The best shape of cluster for the spinless t–V model on the stacked honeycomb lattice at n = 1/2

Spinless fermions move on an infinite three-dimensional lattice with sites A and B in each cell. Each cell's bonds, with the far end's cell offset in brackets, are of two types:
  α: A–B, B–A(1,0,0), B–A(0,1,0)
  β (between layers): A–A(0,0,1), B–B(0,0,1)
Each site has five bonds.

  H = Σ_bonds [−t T_ij + V q_i q_j],

with T_ij = c†_i c_j + h.c. and q_i = n_i − ½. Here t = 1 and V = 4. There are n = 1/2 fermions per site, or 1 per cell, and e is the ground-state energy per site.

Which of these clusters of eight sites gives the highest lower bound on e? Sites are named by position, so B100 is site B of cell (1,0,0).
  (a) B000 A001 B001 B002 B003 B004 B005 A011
  (b) A011 B011 A012 B100 B101 A102 B102 A111
  (c) A001 B001 A010 A011 B011 A012 A101 B101
  (d) A011 B011 A021 B101 A110 A111 B111 A112
  (e) A011 B011 A012 B012 B100 B101 B102 A112
  (f) A010 B010 A011 B011 B100 B101 A110 B110
  (g) A000 B000 A001 B001 A002 B002 A010 A011
  (h) A010 B010 A011 B011 B100 B101 A110 A111
  (i) A000 B000 A001 B001 A010 A011 A100 A101

Bounds are rounded outwards (lower ones down, upper ones up), and a tiny safety margin can shift even round values. Gaps come from the printed numbers.

Averaging a ground state over the lattice's symmetries keeps its energy and gives equivalent terms equal means. All sites are equivalent. So if a cluster operator h has the same total coefficient, for each type of term, as one cell of H, then 2e = ⟨h⟩, which is at least the lowest level λ of h over all sectors of particle number. Particle–hole symmetry makes a chemical potential unnecessary. A cluster's means refer to the lowest state of h, or to a mixture if there are several. A cell has three α bonds and two β bonds, so with the sites numbered as listed, equal weights are:
cluster | bonds | shape | weight of a bond (α, β) | of a site
(a) | α 23 38, β 13 34 45 56 67 | tree | 3/2, 2/5 | 1/4
(b) | α 12 28 58 67, β 13 45 57 | tree | 3/4, 2/3 | 1/4
(c) | α 12 24 27 45 78, β 34 46 | tree | 3/5, 1 | 1/4
(d) | α 12 23 26 46 67, β 56 68 | tree | 3/5, 1 | 1/4
(e) | α 12 34 48 78, β 13 24 56 67 | 4-ring, four dangling sites | 3/4, 1/2 | 1/4
(f) | α 12 27 34 57 78, β 13 24 56 | 4-ring, four dangling sites | 3/5, 2/3 | 1/4
(g) | α 12 27 34 48 56, β 13 24 35 46 78 | three 4-rings | 3/5, 2/5 | 1/4
(h) | α 12 27 34 48 57 68, β 13 24 56 78 | three 4-rings | 1/2, 1/2 | 1/4
(i) | α 12 25 27 34 46 48, β 13 24 56 78 | three 4-rings | 1/2, 1/2 | 1/4

Upper bounds come from trial states. Uncorrelated sites, filled at random, have energy 0. A Hartree–Fock state in a doubled cell (densities that differ by up to 0.96 on equivalent sites) gives e ≤ −2.6514. Separate rods holding 23/30 of the bonds, in matrix-product states of bond dimension 50, give e ≤ −2.0040. A gap is the distance from a lower bound to −2.6514, relative to the energy 2.6514 gained over the uncorrelated sites.

N lists the particle numbers in one optimal mixture, with uncertified probabilities.
cluster | equal weights | optimized weights | gap | N | seconds
(a) | −3.1255 | −2.8893 | 9.0% | 1 (0.005), 2 (0.038), 3 (0.450), 4 (0.014), 5 (0.450), 6 (0.038), 7 (0.005) | 0.2
(b) | −3.2663 | −2.9857 | 13% | 3 (0.046), 4 (0.906), 5 (0.046), others (0.002) | 0.2
(c) | −3.0318 | −2.8119 | 6.1% | 3 (0.488), 4 (0.015), 5 (0.488), others (0.009) | 0.2
(d) | −2.8797 | −2.7535 | 3.9% | 2 (0.04), 3 (0.46), 5 (0.46), 6 (0.04) | 0.1
(e) | −3.1519 | −2.8970 | 9.3% | 3 (0.02), 4 (0.96), 5 (0.02) | 0.4
(f) | −3.0767 | −2.8897 | 9.0% | 3 (0.01), 4 (0.98), 5 (0.01) | 0.3
(g) | −2.9446 | −2.7764 | 4.7% | 3 (0.027), 4 (0.946), 5 (0.027) | 0.3
(h) | −2.8928 | −2.8151 | 6.2% | 4 | <0.1
(i) | −2.8979 | −2.7697 | 4.5% | 4 | <0.1

Cluster (d) is best either way. More bonds do not settle it: (g) has 10, against 7 in (d). Reweighting helps (b) most, by 0.2806.

The weights of (b) round to
  h = −0.42 T_12 − 0.75 T_28 − 1.4 T_58 − 0.43 T_67 − 1.17 T_45 − 0.83 T_57 + 0.99 q_1 q_2 + 3.8 q_2 q_8 + 7.42 q_5 q_8 − 0.21 q_6 q_7 + 1.9 q_4 q_5 + 6.1 q_5 q_7.
With 0, 1, 2, … fermions the lowest levels are about 5.00, −3.67, −5.969, −5.971, −5.971, −5.971, −5.969, −3.67, 5.00. The proved minimum gives e ≥ −5.9715/2 ≥ −2.9858. A separate certificate, not shown, has less rounded coefficients, and its own minimum over all particle numbers gives −2.9857.

The weights of (i) round to
  h = −3(T_12 + T_25 + T_27 + T_34 + T_46 + T_48)/6 − (T_13 + T_56 + T_78)/3 − T_24 + 12(q_1 q_2 + q_2 q_5 + q_2 q_7 + q_3 q_4 + q_4 q_6 + q_4 q_8)/6 − 3.2(q_1 q_3 + q_5 q_6 + q_7 q_8)/3 + 11.2 q_2 q_4.
The levels are about 5.00, −4.68, −4.82, −5.14, −5.539, −5.14, −4.82, −4.68, 5.00. The proved minimum gives e ≥ −5.5394/2 = −2.7697.

For (d), h is the sum over rows of the coefficient times the average of the operators.
operators | equal share | mean at equal shares (uncertified) | optimized coefficient, rounded
T_ij on α bonds, total −3:
  T_12, T_23 | 2/5 | 0.43 | −0.72
  T_26 | 1/5 | 0.11 | −0.42
  T_46, T_67 | 2/5 | 0.17 | −1.86
q_i q_j on α bonds, total 12:
  q_1 q_2, q_2 q_3 | 2/5 | −0.22 | 0
  q_2 q_6 | 1/5 | −0.17 | 11.82
  q_4 q_6, q_6 q_7 | 2/5 | −0.22 | 0.18
The terms that leave no choice add −2(T_56 + T_68)/2 + 8(q_5 q_6 + q_6 q_8)/2.
The levels are about 5.00, −5.44, −5.507, −5.507, −5.468, −5.507, −5.507, −5.44, 5.00. The proved minimum gives e ≥ −5.5070/2 = −2.7535. Equal weights let ⟨T_12⟩ exceed ⟨T_26⟩ by 0.32, and the optimum brings both to about 0.18.

The gap 0.1021 of (d) splits among the terms of H by the difference of their uncertified means:
term | coefficient per site | mean in the bound | in the best trial state | part of the gap
T_ij on α bonds | −1.5 | 0.1754 | 0.1182 | 0.086
T_ij on β bonds | −1 | 0.2393 | 0.1172 | 0.122
q_i q_j on α bonds | 6 | −0.2230 | −0.2357 | −0.076
q_i q_j on β bonds | 4 | −0.2283 | −0.2357 | −0.030

Two shapes can share H, each adding its own λ. Pairing (d) with (g) gives −2.7484, and pairing it with (a), (b), (c), (e), (f), (h) or (i) gains nothing at this precision.

Result: −2.7484 ≤ e ≤ −2.6514, a gap of 3.7%. The lower bound comes from pairing (d) with (g), by a separate certificate that is not shown.

With V tripled, the optimized bounds become (a) −7.6393, (b) −7.6543, (c) −7.6004, (d) −7.5838, (e) −7.6387, (f) −7.6351, (g) −7.5862, (h) −7.6087 and (i) −7.5875, so the lead is unchanged.